N-representability conditions along a potential curve: starting from one C–H σ bond and one C–N σ bond of the molecule CNN=C=O with its C1–N2 bond stretched to 1.70 Å

We compare three geometries.
A. The molecule C₂H₄N₂O (SMILES CNN=C=O, with its heavy atoms numbered from the left), with its C1–N2 bond stretched from 1.45 to 1.70 Å. Bond lengths in Å: C1–H7 1.10.
B. The molecule C₂H₄N₂O, with its C1–N2 bond stretched from 1.45 to 2.40 Å. Bond lengths in Å: C1–H7 1.10.
C. The molecule C₂H₄N₂O, with its C1–N2 bond stretched from 1.45 to 2.85 Å. Bond lengths in Å: C1–H7 1.10.

We keep 4 electrons in 4 atom-centred combinations of RHF/6-31G orbitals, and freeze the other 34. They are 1 = sp(C1→H7), 2 = s(H7), 3 = sp(C1→N2), 4 = sp(N2→C1). At C, 3 = p(C1→N2) and 4 = p(N2→C1).

H = Σ h_pq E_pq + ½ Σ (pq|rs)(E_pq E_rs − δ_qr E_ps), where E_pq = a_p†a_q + b_p†b_q, and a and b annihilate up and down electrons. Our bounds are for this finite model, defined by these rounded integrals, with h_pq = h_qp, (pq|rs) = (qp|rs) = (rs|pq) and all others zero. Repulsion integrals under 2 were replaced by their mean field. All energies are in millihartree. H leaves out the nuclear repulsion and the frozen electrons' energy, which change with the geometry, so only the gaps can be compared between geometries. Each integral is given at A/B/C.
h11 = −1870/−1721/−1655, h22 = −1474/−1399/−1359, h33 = −1829/−1583/−1482, h44 = −1714/−1336/−1180, h12 = −414/−420/−421, h13 = −136/−88/−68, h14 = −34/−4/3, h23 = −15/20/29, h24 = −18/−1/3, h34 = −302/−93/−50
(11|11) = 790/792/792, (11|22) = 488/489/489, (11|33) = 618/572/554, (11|44) = 334/240/199, (22|22) = 817/822/822, (22|33) = 364/350/343, (22|44) = 238/187/162, (33|33) = 699/588/549, (33|44) = 433/297/242, (44|44) = 861/708/657
(12|12) = 13/13/13, (13|13) = 64/59/57, (14|14) = 2/0/0, (23|23) = 6/6/6, (34|34) = 11/7/5
(11|12) = 4/5/5, (11|13) = 17/7/4, (11|14) = 7/−2/−3, (11|23) = 4/0/0, (11|24) = 0/−2/−2, (11|34) = −10/−17/−17, (22|12) = 25/24/24, (22|13) = 10/−2/−5, (22|14) = 5/0/0, (22|23) = −22/−24/−23, (22|24) = −3/−6/−6, (22|34) = −3/−4/−4, (33|12) = −16/−11/−10, (33|13) = 26/19/16, (33|14) = 3/0/−2, (33|23) = 17/13/12, (33|34) = 7/−6/−8, (44|12) = −6/−2/0, (44|13) = 27/19/13, (44|14) = −11/−2/0, (44|23) = 13/9/7, (44|24) = −2/0/0, (44|34) = 0/−9/−10
(12|13) = 4/2/0, (12|23) = −3/−3/−3, (13|14) = −4/−5/−4, (13|23) = −2/0/2, (13|34) = 6/3/2

We want one set of conditions that bounds the energy E of the lowest singlet well at all three geometries. Which are needed where? The variational 2-RDM (two-electron reduced density matrix) lower bound, or bootstrap, is a semidefinite program. Its unknowns are the one- and two-body moments (expectation values), and it minimizes ⟨H⟩ under conditions that the true state meets. The moments that it finds, the minimizer, need not be those of any state. They can be taken real, and averaged over spin rotations. We start with the sum rules ⟨N⟩ = 4, ⟨E_pq N⟩ = 4⟨E_pq⟩ and ⟨S²⟩ = 0, and with ⟨O†O⟩ ≥ 0 for every O that removes two electrons (the P condition), adds two (Q) or moves one (G). At each step we try further conditions, going on to larger ones, up to a limit, if none gains much. We shortlist them by their results, and from that list keep the cheapest that lowers the largest gap at least two thirds as much as the best.

For orbital 1, say, α1 = a1†a1, β1 = b1†b1, α1′ = 1 − α1, n1 = E11, q1 = n1 − 1, and S1 is its spin. Numbers are computed in floating point unless they are called proved. Proved bounds are rounded outwards. Unproved energies and gains can be off by 1 in their last digit, as we round them so that they add up. Working uses the printed numbers, an expectation value given without working uses the unrounded moments, and a 0 may be a small number rounded.

The upper bounds come from trial states. Their main configurations are given as the number of electrons in each orbital, with their weights rounded down.
At A, the lowest singlet eigenvector is at −5617.870, with 1111 35.4%, 1102 16.1%, 2011 15.8%, 0211 9.3%, 2002 8.3%, 1120 6.5%.
At B, the lowest singlet eigenvector is at −4754.133, with 1111 43.3%, 2011 19.2%, 1102 11.6%, 0211 11.3%, 2002 6.5%, 1120 2.9%.
At C, the lowest singlet eigenvector is at −4469.584, with 1111 48.5%, 2011 21.3%, 0211 12.8%, 1102 7.6%, 2002 4.4%, 1120 1.8%.

Step 1. P, Q and G leave gaps of 1.029, 1.746 and 1.946.

We look at A. We show a few of the moments, rounded, in units of 10⁻⁵. We mostly pick ones that differ a lot from the trial state's, or that a test below depends on.
moment | meaning | trial state | minimizer
S1·S2 | spin correlation of sp(C1→H7) and s(H7) | −43552 | −43756
S1·S3 | spin correlation of sp(C1→H7) and sp(C1→N2) | 978 | 1523
S1·S4 | spin correlation of sp(C1→H7) and sp(N2→C1) | −1046 | −1553
S2·S4 | spin correlation of s(H7) and sp(N2→C1) | 884 | 1424
S3·S4 | spin correlation of sp(C1→N2) and sp(N2→C1) | −45428 | −45595
E31² | a pair from sp(C1→H7) to sp(C1→N2) | −724 | −1291
E31E41 | electrons from sp(C1→H7) to sp(C1→N2) and from sp(C1→H7) to sp(N2→C1) | 519 | 1353
Against the trial state, the minimizer changes the terms of H that move no electrons by −2.16. Among the others, it saves most on moving a pair from sp(C1→H7) to sp(C1→N2) (−0.36).

To find the numbered tests, we scan thousands of simple inequalities at the minimizer, and pick a few that it breaks, favouring short ones with a large estimated gain.

Erdahl's T2 condition is ⟨O†O + OO†⟩ ≥ 0 for any sum O of products of a creator followed by two annihilators. The three-body terms cancel.
(1) This tests the amplitude for moving an electron from sp(C1→H7) to sp(N2→C1) with the T2 operators u = b3†a3a4, v = b2†a1a2 and w = b2†a2a4, writing (u,v) for ⟨u†v + vu†⟩.
(u,u) = ⟨α3β3′α4 + α3′β3α4′⟩ = ⟨β3 − α3β3 + α3α4 − β3α4⟩ = 41454 − 11041 + 31 − 30427 = 17
(v,v) = ⟨α1α2β2′ + α1′α2′β2⟩ = ⟨β2 + α1α2 − α1β2 − α2β2⟩ = 44084 + 78 − 29249 − 14830 = 83
(w,w) = ⟨α2β2′α4 + α2′β2α4′⟩ = ⟨β2 − α2β2 + α2α4 − β2α4⟩ = 44084 − 14830 + 25693 − 24744 = 30203
(u,v) = 0
(u,w) = ⟨−a2†b3†b2a3⟩ = −1032
(v,w) = ⟨−a4†a1α2 + a4†a1β2⟩ = −1359 + 156 = −1203
For O = 20u + 11v + w, (O,O) = 400(17) + 121(83) + 30203 + 440(0) + 40(−1032) + 22(−1203) = −20700, which is impossible. The trial state gives 4171. Mixing in 20700/24871 ≈ 83% of the trial state would repair it, so alone it can close at most that much of the gap.

We look at B. The unit is now 10⁻⁴.
moment | meaning | trial state | minimizer
S1·S2 | spin correlation of sp(C1→H7) and s(H7) | −4341 | −4378
S1·S3 | spin correlation of sp(C1→H7) and sp(C1→N2) | 159 | 270
S2·S4 | spin correlation of s(H7) and sp(N2→C1) | 140 | 248
E31² | a pair from sp(C1→H7) to sp(C1→N2) | −63 | −123
E31E41 | electrons from sp(C1→H7) to sp(C1→N2) and from sp(C1→H7) to sp(N2→C1) | 82 | 290
Against the trial state, the minimizer changes the terms of H that move no electrons by −3.55. Among the others, it saves most on moving a pair from sp(C1→H7) to sp(C1→N2) (−0.35), then two electrons from sp(C1→H7) to sp(C1→N2) and sp(N2→C1) (−0.21).

T1 is like T2, but for products of three annihilators.
(2) This tests the spins and occupations of sp(C1→H7), s(H7) and sp(C1→N2) with the T1 operators u = a1a2b3, v = a1a4b4 and w = b1a2a3.
(u,u) = ⟨α1α2β3 + α1′α2′β3′⟩ = ⟨1 − α1 − α2 − β3 + α1α2 + α1β3 + α2β3⟩ = 0
(v,v) = ⟨α1α4β4 + α1′α4′β4′⟩ = ⟨1 − α1 − α4 − β4 + α1α4 + α1β4 + α4β4⟩ = 1486
(w,w) = ⟨β1α2α3 + β1′α2′α3′⟩ = ⟨1 − β1 − α2 − α3 + β1α2 + β1α3 + α2α3⟩ = 2738
(u,v) = ⟨a4†b4†b3a2⟩ = −50
(u,w) = ⟨−a1†b3†b1a3⟩ = 180
(v,w) = 0
For O = 20u + v − w, (O,O) = 400(0) + 1486 + 2738 + 40(−50) − 40(180) − 2(0) = −4976, which is impossible. The trial state gives 1100.

We look at C.
moment | meaning | trial state | minimizer
S1·S2 | spin correlation of sp(C1→H7) and s(H7) | −4343 | −4389
S1·S3 | spin correlation of sp(C1→H7) and p(C1→N2) | 196 | 322
S2·S4 | spin correlation of s(H7) and p(N2→C1) | 170 | 294
E31² | a pair from sp(C1→H7) to p(C1→N2) | −48 | −104
E31E41 | electrons from sp(C1→H7) to p(C1→N2) and from sp(C1→H7) to p(N2→C1) | 83 | 334
Against the trial state, the minimizer changes the terms of H that move no electrons by −3.62. Among the others, it saves most on moving a pair from sp(C1→H7) to p(C1→N2) (−0.32), then two electrons from sp(C1→H7) to p(C1→N2) and p(N2→C1) (−0.20).

(3) This tests the spins and occupations of sp(C1→H7), s(H7) and p(C1→N2) with the T1 operators u = a1a2b3 and v = a1b2a3.
(u,u) = ⟨α1α2β3 + α1′α2′β3′⟩ = ⟨1 − α1 − α2 − β3 + α1α2 + α1β3 + α2β3⟩ = 10000 − 5595 − 4427 − 4448 + 25 + 2329 + 2118 = 2
(v,v) = ⟨α1β2α3 + α1′β2′α3′⟩ = ⟨1 − α1 − β2 − α3 + α1β2 + α1α3 + β2α3⟩ = 10000 − 5595 − 4427 − 4448 + 2951 + 2544 + 2118 = 3143
(u,v) = ⟨−a2†b3†b2a3⟩ = −215
For O = 16u + v, (O,O) = 256(2) + 3143 + 32(−215) = −3225, which is impossible. The trial state gives 879.

T2′ extends T2 by letting each of its two squares add its own single annihilators, on any of the same orbitals, to O. Braces limit O to some orbitals. Three sets in braces give the orbitals for each of O's three factors. We can ask that a few orbitals have a positive reduced density matrix, with only the electron numbers and spins that the other orbitals can complete. Its higher moments are new unknowns, shared with any other condition on those orbitals.
A condition's cost is its number of Lagrange multipliers: one for an equation or inequality, and r(r + 1)/2 for each spin block with r rows, which makes 424 for P, Q and G. Its gain is the rise in the bound when we add it and solve again.
To search for good orbitals for a type of condition, we estimate the gains of many choices at one geometry, solve with up to three of the most promising, and list the best at that geometry. Other candidates may just take the orbitals of a numbered test. In all we solve with 15 conditions, and list 10.
condition | cost | gain at A | gain at B | gain at C | largest gap
(1) alone | 1 | 0.238 | 0.428 | 0.449 | 1.497
T1 on {1}{2}{3} | 4 | 0.030 | 0.341 | 0.561 | 1.405
density matrix of {3,4} | 15 | 0.000 | 0.004 | 0.003 | 1.943
(1) for every choice of orbitals | 24 | 0.280 | 0.428 | 0.449 | 1.497
(2) for every choice of orbitals | 24 | 0.039 | 0.468 | 0.605 | 1.341
T1 on {1}{2,4}{3,4} | 34 | 0.356 | 0.687 | 0.904 | 1.059
T1 on {1,2,3} | 37 | 0.410 | 1.014 | 1.268 | 0.732
T2 on {1,2,3}†{2}{1,2} | 51 | 0.005 | 0.157 | 0.303 | 1.643
T2′ on {1}†{3}{1,4} | 58 | 0.016 | 0.064 | 0.046 | 1.900
T2′ on {1,3}†{1}{2} | 58 | 0.000 | 0.101 | 0.263 | 1.683
We keep T1 on {1}{2,4}{3,4}, and the gaps become 0.673, 1.059 and 1.042.

Step 2. The largest gap is at B.
moment | meaning | trial state | minimizer
q3q4 | excess electrons in sp(C1→N2) times excess electrons in sp(N2→C1) | −2561 | −2567
S2·S3 | spin correlation of s(H7) and sp(C1→N2) | −170 | −233
S2·S4 | spin correlation of s(H7) and sp(N2→C1) | 140 | 199
E31² | a pair from sp(C1→H7) to sp(C1→N2) | −63 | −155
E31E42 | electrons from sp(C1→H7) to sp(C1→N2) and from s(H7) to sp(N2→C1) | 93 | 214

(4) This tests the amplitude for moving two electrons from sp(C1→H7) and s(H7) to sp(C1→N2) and sp(N2→C1) with the T1 operators u = a3a4b4, v = a1b1a2 and w = a1b2a4.
(u,u) = ⟨α3α4β4 + α3′α4′β4′⟩ = ⟨1 − α3 − α4 − β4 + α3α4 + α3β4 + α4β4⟩ = 3
(v,v) = ⟨α1β1α2 + α1′β1′α2′⟩ = ⟨1 − α1 − β1 − α2 + α1β1 + α1α2 + β1α2⟩ = 15
(w,w) = ⟨α1β2α4 + α1′β2′α4′⟩ = ⟨1 − α1 − β2 − α4 + α1β2 + α1α4 + β2α4⟩ = 2764
(u,v) = 0
(u,w) = ⟨−a3†b4†b2a1⟩ = −110
(v,w) = ⟨a4†b2†b1a2⟩ = −149
For O = 17u + 9v + w, (O,O) = 289(3) + 81(15) + 2764 + 306(0) + 34(−110) + 18(−149) = −1576, which is impossible. The trial state gives 912.

Doublet or quartet limits O to that spin.
We solve with 14 conditions, and list 6.
condition | cost | gain at A | gain at B | gain at C | largest gap
(4) with any coefficients | 6 | 0.128 | 0.085 | 0.055 | 0.987
density matrix of {1,2} | 15 | 0.000 | 0.000 | 0.001 | 1.059
T1 on {4}{1,3}{1,4} | 16 | 0.084 | 0.163 | 0.175 | 0.896
(4) for every choice of orbitals | 24 | 0.081 | 0.083 | 0.043 | 0.999
T1 on {1,2,3} | 37 | 0.265 | 0.498 | 0.510 | 0.561
quartet T2 on {2,4}†{1,3,4}{2,3,4} | 78 | 0.414 | 0.575 | 0.554 | 0.488
We keep T1 on {1,2,3}, and the gaps become 0.408, 0.561 and 0.532.

Step 3. The largest gap is at B. The unit is now 10⁻⁵.
moment | meaning | trial state | minimizer
S2·S3 | spin correlation of s(H7) and sp(C1→N2) | −1702 | −2039
S2·S4 | spin correlation of s(H7) and sp(N2→C1) | 1395 | 1725
S3·S4 | spin correlation of sp(C1→N2) and sp(N2→C1) | −55369 | −55399
E43 | an electron from sp(C1→N2) to sp(N2→C1) | 82419 | 82416
E31² | a pair from sp(C1→H7) to sp(C1→N2) | −628 | −855

(5) This tests the amplitude for moving an electron from sp(C1→H7) to sp(N2→C1) with the T2 operators u = b3†a3a4, v = b2†a1a2 and w = b2†a2a4.
(u,u) = ⟨α3β3′α4 + α3′β3α4′⟩ = ⟨β3 − α3β3 + α3α4 − β3α4⟩ = 82
(v,v) = ⟨α1α2β2′ + α1′α2′β2⟩ = ⟨β2 + α1α2 − α1β2 − α2β2⟩ = 209
(w,w) = ⟨α2β2′α4 + α2′β2α4′⟩ = ⟨β2 − α2β2 + α2α4 − β2α4⟩ = 30325
(u,v) = 0
(u,w) = ⟨−a2†b3†b2a3⟩ = −1360
(v,w) = ⟨−a4†a1α2 + a4†a1β2⟩ = −1506
For O = 16u + 7v + w, (O,O) = 256(82) + 49(209) + 30325 + 224(0) + 32(−1360) + 14(−1506) = −3046, which is impossible. The trial state gives 1931.

We solve with 12 conditions, and list 7.
condition | cost | gain at A | gain at B | gain at C | largest gap
(5) with any coefficients | 6 | 0.007 | 0.044 | 0.049 | 0.517
(5) for every choice of orbitals | 24 | 0.000 | 0.044 | 0.023 | 0.517
T2 on {1,2,4}†{3,4}{3,4} | 84 | 0.006 | 0.081 | 0.080 | 0.480
T1 on {1,2}{2,4}{2,3,4} | 101 | 0.238 | 0.261 | 0.212 | 0.320
T1 on {1,2}{1,4}{2,3,4} | 130 | 0.327 | 0.323 | 0.259 | 0.273
T2′ on {1,2}†{3,4}{3,4} | 139 | 0.004 | 0.079 | 0.073 | 0.482
T1 on {1,2}{1,2,4}{2,3,4} | 146 | 0.342 | 0.364 | 0.309 | 0.223
We keep T1 on {1,2}{2,4}{2,3,4}, and the gaps become 0.170, 0.300 and 0.320.

Step 4. The largest gap is at C. The unit is now 10⁻⁴.
moment | meaning | trial state | minimizer
q1q4 | excess electrons in sp(C1→H7) times excess electrons in p(N2→C1) | 271 | 302
q2q3 | excess electrons in s(H7) times excess electrons in p(C1→N2) | 257 | 287
q2q4 | excess electrons in s(H7) times excess electrons in p(N2→C1) | −278 | −307
E43 | an electron from p(C1→N2) to p(N2→C1) | 6992 | 6998
E31² | a pair from sp(C1→H7) to p(C1→N2) | −48 | −58

We solve with 14 conditions, and list 7.
condition | cost | gain at A | gain at B | gain at C | largest gap
T1 on {2,3,4} | 37 | 0.000 | 0.005 | 0.014 | 0.306
density matrix of {1,3,4} | 78 | 0.133 | 0.246 | 0.262 | 0.058
T2′ on {1,2} | 81 | 0.000 | 0.000 | 0.000 | 0.320
T2 on {1,2,3,4}†{3,4}{3,4} | 146 | 0.000 | 0.007 | 0.035 | 0.293
all of T1 | 220 | 0.137 | 0.233 | 0.245 | 0.075
density matrices of {1,2,3}, {1,3,4} and {2,3,4} | 234 | 0.170 | 0.300 | 0.320 | 0.000
quartet T2 | 300 | 0.137 | 0.233 | 0.245 | 0.075
We keep the density matrix of {1,3,4}, and the gaps become 0.037, 0.054 and 0.058.

The non-parallelity error, the largest gap less the smallest, has gone from 0.917 to 0.021. For comparison, P, Q and G would leave 0.033, 0.067 and 0.075 with all of T1 at a cost of 220, or 0.000, 0.000 and 0.000 with all of T2′ at a cost of 2928.

For the conditions that we kept, the Lagrange multipliers write H as a constant plus terms with nonnegative expectation values (a sum-of-squares certificate, too long to print). Rounding them and the trial states, checking in exact arithmetic and rounding the result outwards proves −5617.908 ≤ E(A) ≤ −5617.869, −4754.187 ≤ E(B) ≤ −4754.132 and −4469.643 ≤ E(C) ≤ −4469.584.
Evaluating the certificate in the trial state shows where the remaining gap at C is, rounded so as to add up: 0.003 in P, 0.008 in Q, 0.039 in G, 0.006 in T1 on {1,2,3}, 0.001 in T1 on {1,2}{2,4}{2,3,4} and 0.001 in the density matrix of {1,3,4}. The other condition has under 0.001.